Bounds on the magnetization of the extended Hubbard model on a chain with pentagons and four sites per cell at n = 1

Spin-½ electrons move on an infinite one-dimensional lattice with sites A, B, C and D in each cell. Each cell's bonds, with the far end's cell offset in brackets, are of two types:
  α: A–B, B–C, C–D, A–D(1)
  β: A–A(1), C–C(1)
Coordination numbers are 4 for A and C, and 2 for B and D.

  H = Σ_bonds [−t T_ij + V q_i q_j] + Σ_sites (U/2) q_i²,

with T_ij = Σ_σ (c†_iσ c_jσ + h.c.) and q_i = n_i − 1. Here t = 1, V = 1 and U = 5. There is n = 1 electron per site. Let m be twice the total Sᶻ per site, and e(m) the lowest energy per site at that m. How large can m be in a ground state, with and without a field term −b m?

Bounds are rounded outwards (lower ones down, upper ones up), and the lines' intercepts down; a tiny safety margin can shift even round values. Percentages come from the printed numbers, and the percentage of saturation is rounded up.

Lower bounds come from Anderson's argument. In a symmetry-averaged state equivalent terms have equal means, so one cell of H − μ Σ q_i − 2bSᶻ has the same mean as any cluster operator h with the same total coefficient for each type of term. That mean is at least the lowest level of h over all particle numbers. The equivalent sites are A ~ C and B ~ D. The coefficients are optimized on the sites A0 B0 C0 C1, and then on A0 B0 C0 B1 C1 D1 C2, there with T_ij and S_i·S_j allowed on further pairs (S_i the spin at i), in 6 s a point. Sites are named by position, so B1 is site B of cell 1. Upper bounds are from matrix-product states of bond dimension up to 56. The gap between the two is given relative to the energy 0.691 that the lowest trial state gains over uncorrelated sites, filled at random so as to minimize just the on-site terms. These have energy 0.

At m = 1/4, with sites numbered from 1 as listed, the coefficients on four sites, at μ = 0 and b = 0.72, round to
  h = −1.33 T_12 − 2.67 T_23 − 2 T_34 − 0.19 q_1² + 4.28 q_3² + 0.91 q_4² + 5 q_2² + 0.75 q_1 q_2 + 3.25 q_2 q_3 + 2 q_3 q_4 − 1.04 Sᶻ_1 − 1.58 Sᶻ_3 − 0.26 Sᶻ_4 − 2.88 Sᶻ_2.
With 0, 1, 2, … electrons the lowest levels are about 16.00, 2.68, −3.64, −5.797, −5.804, −5.797, −3.64, 2.68, 16.00. The proved minimum gives e ≥ [−5.8044 + 0.72]/4 ≥ −1.272. A separate certificate, not shown, has less rounded coefficients, and its own minimum over all particle numbers gives −1.271.

At m = 5/6, the coefficients on four sites, at μ = 0 and b = 2.04, round to
  h = −2.08 T_12 − 1.92 T_23 − 2 T_34 − 0.18 q_1² + 4.18 q_3² + q_4² + 5 q_2² − 0.36 q_1 q_2 + 4.36 q_2 q_3 + 2 q_3 q_4 − 1.41 Sᶻ_1 − 4.03 Sᶻ_3 − 2.72 Sᶻ_4 − 8.16 Sᶻ_2.
The levels are about 16.00, 0.92, −6.67, −8.159, −8.166, −8.159, −6.67, 0.92, 16.00. The proved minimum gives e ≥ [−8.1660 + 2.04 × 10/3]/4 ≥ −0.342. A separate certificate with less rounded coefficients gives −0.341.

The table's other lower bounds, including all those on 7 sites, come from separate certificates that are not shown. Unless stated otherwise, what follows uses the better lower bound in each row. Full polarization is m = 1. Each certificate holds at every m, as a line of slope b below e(m).
m | lower bound, 4 sites | lower bound, 7 sites | upper bound | gap | the better bound's line
0 | −1.392 | −0.824 | −0.691 | 19% | −0.824
1/4 | −1.271 | −0.811 | −0.654 | 23% | −0.864 + 0.211m
1/2 | −0.986 | −0.681 | −0.525 | 23% | −1.063 + 0.764m
2/3 | −0.682 | −0.513 | −0.391 | 18% | −1.444 + 1.396m
3/4 | −0.512 | −0.390 | −0.305 | 12% | −1.56 + 1.559m
5/6 | −0.341 | −0.260 | −0.209 | 7.4% | −1.56 + 1.559m
The fully polarized state is a single product state, with e(1) = 0 exactly.

Without a field, no line may lie above a trial energy at the ground state's m. Here the state with m = 0 reaches −0.691, so m ≤ (−0.691 + 1.063)/0.764 ≤ 0.49. That is 49% of saturation at most. By convexity and spin reversal e(0) is the minimum, so full polarization costs at least 0.000 + 0.691 = 0.691 and at most 0.000 + 0.824 = 0.824 per site. To beat the state with m = 5/6, saturation needs b ≥ (0.000 + 0.209)/(1/6) ≥ 1.254.

In a field, m minimizes e − bm. A line a + sm and a trial value Φ of e − bm then require a + (s − b)m ≤ Φ.
  At b = 0.3 the state with m = 1/4 reaches −0.729, so m ≤ (−0.729 + 1.444)/(1.396 − 0.3) ≤ 0.66.
  At b = 0.6 the state with m = 1/2 reaches −0.825, so m ≤ (−0.825 + 1.560)/(1.559 − 0.6) ≤ 0.77.
  At b = 0.9 the state with m = 2/3 reaches −0.991, so m ≥ (−0.991 + 0.824)/(0 − 0.9) ≥ 0.18 and m ≤ (−0.991 + 1.560)/(1.559 − 0.9) ≤ 0.87.
  At b = 1.2 the state with m = 5/6 reaches −1.209, so m ≥ (−1.209 + 0.864)/(0.211 − 1.2) ≥ 0.34 and m ≤ (−1.209 + 1.560)/(1.559 − 1.2) ≤ 0.98.

Convexity also brackets the field that holds a given m between chords (lower limits under 0.01 are left out):
  m = 1/4: b ≤ (−0.391 + 0.811)/(5/12) ≤ 1.01
  m = 1/2: b ≥ (−0.681 + 0.691)/0.5 ≥ 0.02 and b ≤ (0.000 + 0.681)/0.5 ≤ 1.37
  m = 2/3: b ≥ (−0.513 + 0.654)/(5/12) ≥ 0.33 and b ≤ (0.000 + 0.513)/(1/3) ≤ 1.54
  m = 3/4: b ≥ (−0.390 + 0.525)/0.25 ≥ 0.54 and b ≤ (0.000 + 0.390)/0.25 ≤ 1.56
  m = 5/6: b ≥ (−0.260 + 0.525)/(1/3) ≥ 0.79 and b ≤ (0.000 + 0.260)/(1/6) ≤ 1.56